Weighted clusters for the spin-1/2 J–Q model on a five-coordinated tetragonal net, J = (1, 0.5, 1), Q = 1

Spins 1/2 sit on an infinite five-coordinated tetragonal net. Its 3D cell has eight sites (A1 to A8), and A4(0,0,−1) is A4 shifted by (0,0,−1) cells. Each cell's 20 bonds form three symmetry classes:
class 1, J₁ = 1: A1–A2, A1–A4(0,0,−1), A2–A6(0,−1,1), A3–A5(0,0,−1), A3–A7, A4–A6(0,−1,0), A5–A8, A7–A8(0,0,1) (making chains)
class 2, J₂ = 0.5: A1–A3, A1–A8(1,0,0), A2–A5(1,0,0), A2–A7(1,−1,0), A3–A6, A4–A5, A4–A7(0,−1,0), A6–A8(1,0,0) (making squares)
class 3, J₃ = 1: A1–A6(0,−1,0), A2–A4, A3–A8, A5–A7 (making dimers)
H = Σ J Sᵢ·Sⱼ − Q Σ R counts each bond once, with Q = 1 and ħ = 1. Each cell has a term R on the rings A1–A2–A4–A6(0,−1,0), A1–A4(0,0,−1)–A2(0,0,−1)–A6(0,−1,0), A3–A5(0,0,−1)–A7(0,0,−1)–A8 and A3–A7–A5–A8. On a ring 1–2–3–4, R = Π₁₂Π₃₄ + Π₁₄Π₂₃, with the singlet projector Πᵢⱼ = 1/4 − Sᵢ·Sⱼ. Bound the ground-state energy per site, e.

Bounds are rounded outwards (lower ones down, upper ones up), and a tiny safety margin can shift even round values. Unless stated otherwise, gaps and percentages come from the printed numbers.

Let c₁, c₂, c₃ be the means of ⟨S·S⟩ over each class and r that of ⟨R⟩ over the rings. Then e = c₁ + 0.5 c₂ + 0.5 c₃ − 0.5 r. One bond has S·S = −3/4, 1/4 at total spin 0, 1, with levels −0.75, 0.25 in classes 1 and 3; −0.375, 0.125 in class 2. R lies between 0 and 3/2. Term by term, e ≥ −(3/2) × 0.75 − 0.375 − (1/2) × 1.5 = −2.2500.

Any state bounds e from above. These repeat a unit along the given cell vectors, perhaps with commuting or disjoint gates on top, so that interval arithmetic can evaluate them on the infinite lattice.
optimized unit | repeated by | e ≤
16 unentangled spins | (1,0,1) (1,0,−1) (0,1,1) | −0.75 + 10⁻⁶
two 12-site clusters | (1,1,−1) (1,0,1) (0,1,1) | −1.1490
one 16-site cluster joined by two 4-site gates | (1,0,0) (0,1,1) (0,1,−1) | −1.1749

For Anderson's cluster bound, spread one cell's total couplings, 8 for c₁, 4 for c₂, 4 for c₃ and −4 for r, over the matching terms in a cluster, to make an operator W. Averaged over its symmetry copies, ⟨W⟩ = 8e in the ground state, so e ≥ λ/8 for its lowest eigenvalue λ. The weights can be tuned, and other terms added with weights that cancel over equivalent places, since neither changes that average. These are six of 48 clusters tried with tuned weights, each the best trade-off of bound and simplicity in its size range, except V, picked as a weaker contrast:
I, a class-3 bond with five of its eight neighbours: A1, A6(0,−1,0), A2(0,0,−1), A4(0,0,−1), A2, A4, A3(0,−1,0)
II, A1 with its five neighbours and three further sites: A1, A6(0,−1,0), A3, A8(1,0,0), A6, A2, A4(0,0,−1), A4, A2(0,0,−1)
III, A1 with its five neighbours and five further sites: A1, A6(0,−1,0), A3, A8(1,0,0), A6, A2, A4(0,0,−1), A4, A2(0,0,−1), A6(0,−1,1), A6(0,−1,−1)
IV, a class-1 bond with its eight neighbours and two further sites: A1, A2, A4, A6(0,−1,0), A5(1,0,0), A8(1,0,0), A3, A7(1,−1,0), A4(0,0,−1), A6(0,−1,1), A1(0,0,1), A2(0,0,−1)
V, a square with eight of its twelve neighbours: A1, A2, A5(1,0,0), A8(1,0,0), A4, A3(1,0,0), A6(0,−1,0), A7(1,0,0), A3, A6, A4(1,0,0), A7(1,−1,0)
VI, a square with its twelve neighbours: A1, A2, A4, A6(0,−1,0), A3(0,−1,0), A5(1,0,0), A7(0,−1,0), A8(1,0,0), A1(0,0,1), A2(0,0,−1), A4(0,0,−1), A6(0,−1,1), A3, A5, A7(1,−1,0), A8(1,−1,0)

The table has certified lower bounds on e, with the number of free weights in brackets. The gap is from a row's best bound to the best trial state's energy, relative to 1.1124, that state's depth below the infinite-temperature energy −0.0625.
cluster | sites | bonds by class | equal weights | tuned weights | added pair terms | added four-site terms | gap | seconds
I | 7 | 4+1+3 | −1.3440 | −1.2650 (6) | −1.2650 (11) | −1.2650 (39) | 8.1% | 0.1
II | 9 | 4+4+3 | −1.4085 | −1.2483 (3) | −1.2400 (6) | −1.2400 (14) | 5.9% | 0.2
III | 11 | 6+4+3 | −1.3416 | −1.2411 (4) | −1.2294 (10) | −1.2283 (42) | 4.8% | 2
IV | 12 | 7+4+4 | −1.3413 | −1.2298 (7) | −1.2230 (18) | not run | 4.3% | 1
V | 12 | 4+8+4 | −1.6373 | −1.5488 (3) | −1.5479 (4) | −1.5479 (10) | 34% | 0.5
VI | 16 | 8+8+4 | −1.3780 | −1.2229 (5) | −1.2167 (14) | not run | 3.8% | 30
On VI, tuned weights close 76% of the gap from −1.3780 and added pair terms 3.1%. The 11 sites of III beat the 12 of V by 0.3196.

Number the sites of IV from 1 to 12. Each row's terms share its weight evenly.
for | terms | equal weight | mean in a ground state of that W | tuned weight
c₁ | 1–2 | 8/7 | −0.201 | 4.9
c₁ | 1–9, 2–10 | 16/7 | −0.355 | 2.2
c₁ | 3–4 | 8/7 | −0.211 | 1.9
c₁ | 3–11, 4–12 | 16/7 | −0.368 | −0.9
c₁ | 5–6 | 8/7 | −0.719 | −0.1
c₂ | 1–6, 2–5 | 2 | −0.112 | 2
c₂ | 1–7, 2–8 | 2 | −0.145 | 2
c₃ | 1–4, 2–3 | 2 | −0.538 | 7.3
c₃ | 9–12, 10–11 | 2 | −0.603 | −3.3
r | 1–2–3–4 | −4/3 | 1.025 | −0.4
r | 1–9–12–4, 11–3–2–10 | −8/3 | 1.359 | −3.6
Equal weights let c₁ be −0.719 on 5–6 but −0.201 on the equivalent 1–2. Tuning gives these two terms the weights −0.10 and 4.9, and both means become −0.287 in a mixture of the tuned W's lowest states. For total Sᶻ = 0, 1, 2, 3, 4, W's lowest levels are −9.8394, −9.8145, −9.7359, −9.3334, −8.8322, and no other sector goes below the least of them. With these rounded weights, interval Cholesky factorization proves W ≥ −9.8394, so e ≥ −1.2300. The table's −1.2298 comes from a separate certificate, with the weights tuned to seven decimals.

That optimum still tells apart operators that the lattice makes equivalent. Added terms equalize the sets (a), (b) and (c) in turn, each the best of up to four tried, using three of the eleven further free weights.
set | added terms | mean just before its turn | weight
(a) | S·S on 1–8, 2–7 | 0.133 | −0.7
(a) | S·S on 5–10, 6–9 | 0.182 | 0.7
(b) | S·S on 1–5, 2–6 | 0.124 | −0.7
(b) | S·S on 7–9, 8–10 | 0.180 | 0.7
(c) | S·S on 1–11, 2–12 | −0.112 | 0.8
(c) | S·S on 3–9, 4–10 | −0.134 | −0.8
The eleven earlier weights are now 4.5, 4, 0, −0.4, −0.1, 2, 2, 6.4, −2.4, −1.7, −2.3. With this rounding, W ≥ −9.7912, so e ≥ −1.2239, a gain of 0.0061. With unrounded weights, the three steps bring 42%, 42% and 16% of the gain. The table's −1.2230 comes from a separate certificate, with all 18 free weights tuned to seven decimals.

The best lower bound is the table's entry for VI with added pair terms, whose certificate isn't printed. So −1.2167 ≤ e ≤ −1.1749, which is 0.4249 to 0.4667 below the unentangled state's −0.75. Diagonalizing 16 sites with periods (1,0,1) (1,0,−1) (0,1,1) gives an uncertified −1.2123.
uncertified mean | optimum of cluster VI | best trial state | difference × coefficient in e
c₁ | −0.2751 | −0.2272 | 0.0479
c₂ | −0.1157 | −0.0074 | 0.0542
c₃ | −0.5713 | −0.6265 | −0.0276
r | 1.1961 | 1.2617 | −0.0328
The last column adds up to 0.0417, which differs from cluster VI's gap of 0.0418 owing to rounding.

Retuning cluster IV, without added terms, at other values of Q gives these bounds, beside its uncertified means:
Q | e ≥ | c₁ | c₂ | c₃ | r
0.25 | −0.8211 | −0.36 | −0.25 | −0.42 | 0.97
0.5 | −0.9482 | −0.34 | −0.21 | −0.48 | 1.06
0.75 | −1.0853 | −0.31 | −0.18 | −0.52 | 1.13
1.25 | −1.3794 | −0.27 | −0.12 | −0.59 | 1.21
1.5 | −1.5325 | −0.25 | −0.10 | −0.61 | 1.24
2 | −1.8455 | −0.23 | −0.08 | −0.63 | 1.26
Used as a trial state at another Q, the original ground state has energy e + (−0.5 r)(Q − 1), which can't be below that row's bound. Since e ≤ −1.1749, Q = 2 gives r ≤ (−1.8455 + 1.1749)/(−0.5) ≤ 1.342 and Q = 0.25 gives r ≥ (−0.8211 + 1.1749)/0.375 ≥ 0.943.